An interlayer exciton above a metal gate in a magnetic field

The carriers' planes are d = 2 apart, and the nearer is 5 from the gate, so v = 1/√(r² + 4) − 1/√(r² + 144). In excitonic units the relative motion in the continuum plane has H = −½∇² + V, with V = −v + 0.005r² for equal masses and zero pseudomomentum in a field B = 0.2. Enclose E, the lowest level with angular momentum m = 1.

Bounds are rounded outwards (lower ones down, upper ones up), and coefficients so as to raise the parabola. Gaps and percentages come from the printed numbers.

On radial functions, with measure r dr, H = −½(d²/dr² + (1/r)d/dr) + 0.5/r² + V. Near 0, v ≈ 5/12, and far out v ≈ 70/r³. Since V ≥ −1/r, the Coulomb level with no nodes, n = 3/2, gives E ≥ −1²/(2·1.5²) = −2/9. V is concave in r², so it lies below the parabola −0.2466 + 0.01147r² that touches at r = 3.7. Its frequency is ω = √0.02294, so E ≤ −0.2466 + 2ω ≤ 0.0564.

The positive function ψ = r (r + 7.4)^(11.84) exp(−1.635r) has
  Hψ/ψ = V − 1.3366125 + 0.0525/r + 21.7584/(r + 7.4) − 64.1728/(r + 7.4)².
Interval arithmetic shows that this exceeds 0.025 everywhere, so by Barta's theorem E does too.
Some values, each from the unrounded v:
r | r·v | V | parabola | Hψ/ψ
0.1 | 0.0416 | −0.416 | −0.246 | 0.533
0.3 | 0.123 | −0.411 | −0.246 | 0.171
0.9 | 0.336 | −0.369 | −0.237 | 0.0429
2 | 0.543 | −0.251 | −0.201 | 0.0267
3 | 0.590 | −0.152 | −0.143 | 0.0282
5 | 0.544 | 0.0162 | 0.0402 | 0.0275
9 | 0.376 | 0.363 | 0.682 | 0.121
20 | 0.138 | 1.99 | 4.34 | 1.37

Temple's E ≥ ⟨H⟩ − variance/(ρ − ⟨H⟩) needs a floor ρ under all but one level of m = 1. Counting nodes in a staircase below V gives ρ = 0.268. The trial φ = r (1 + 0.77r)exp(−0.77r) has Hφ = r (1.1858 − 0.2282665r)exp(−0.77r) + Vφ, so ⟨H⟩ ≈ 0.148225 − 0.188362 + 0.073790 = 0.033653, the first term being kinetic, with variance 0.00296. Subtracting 0.00296/0.234 gives E ≥ 0.021.

Lehmann's and Ritz's bounds from r (1 + αr)exp(−αr), with a geometric sequence of α chosen afresh in each row. The moments (uncertified) are Ritz's, and the variance is that of the mixture with the highest Temple bound. Gaps are relative to the last ⟨v⟩.
functions | first α | ratio | ⟨r⟩ | ⟨v⟩ | variance | lower | upper | gap/⟨v⟩ | seconds, given the α
1 | 0.77 | – | 3.51 | 0.188 | 0.0030 | 0.021 | 0.034 | 0.069 | 0.01
2 | 0.88 | 1.3 | 3.48 | 0.187 | 5.0e-4 | 0.0279 | 0.0301 | 0.012 | 0.01
3 | 1 | 1.2 | 3.43 | 0.188 | 1.4e-4 | 0.02869 | 0.02929 | 0.0032 | 0.02
5 | 0.6 | 1.2 | 3.42 | 0.189 | 1.6e-5 | 0.028980 | 0.029034 | 2.9e-4 | 0.01
8 | 0.7 | 1.2 | 3.42 | 0.189 | 4.9e-7 | 0.0290227 | 0.0290245 | 9.5e-6 | 0.02
12 | 0.6 | 1.2 | 3.42 | 0.189 | 2.4e-8 | 0.029024066 | 0.029024160 | 5.0e-7 | 0.05

So 0.029024066 ≤ E ≤ 0.029024160. Half of the variance comes from r < 2.3 with one function, and from r < 12 with 12. Relative to ⟨v⟩, the earlier lower bounds fall short of the best upper one by 133% (Coulomb) and 2.1% (Barta).

Some low levels:
m, level | parabola | lower | upper
0, 1 | −0.1272 | −0.15785 | −0.15784
1, 1 | 0.0564 | 0.02902 | 0.02903
0, 2 | 0.1957 | 0.14813 | 0.14814
2, 1 | 0.1957 | 0.17663 | 0.17664
1, 2 | 0.3182 | 0.27494 | 0.27498
0, 3 | 0.4328 | 0.38205 | 0.38219
So 2p lies at least 0.119 below 2s.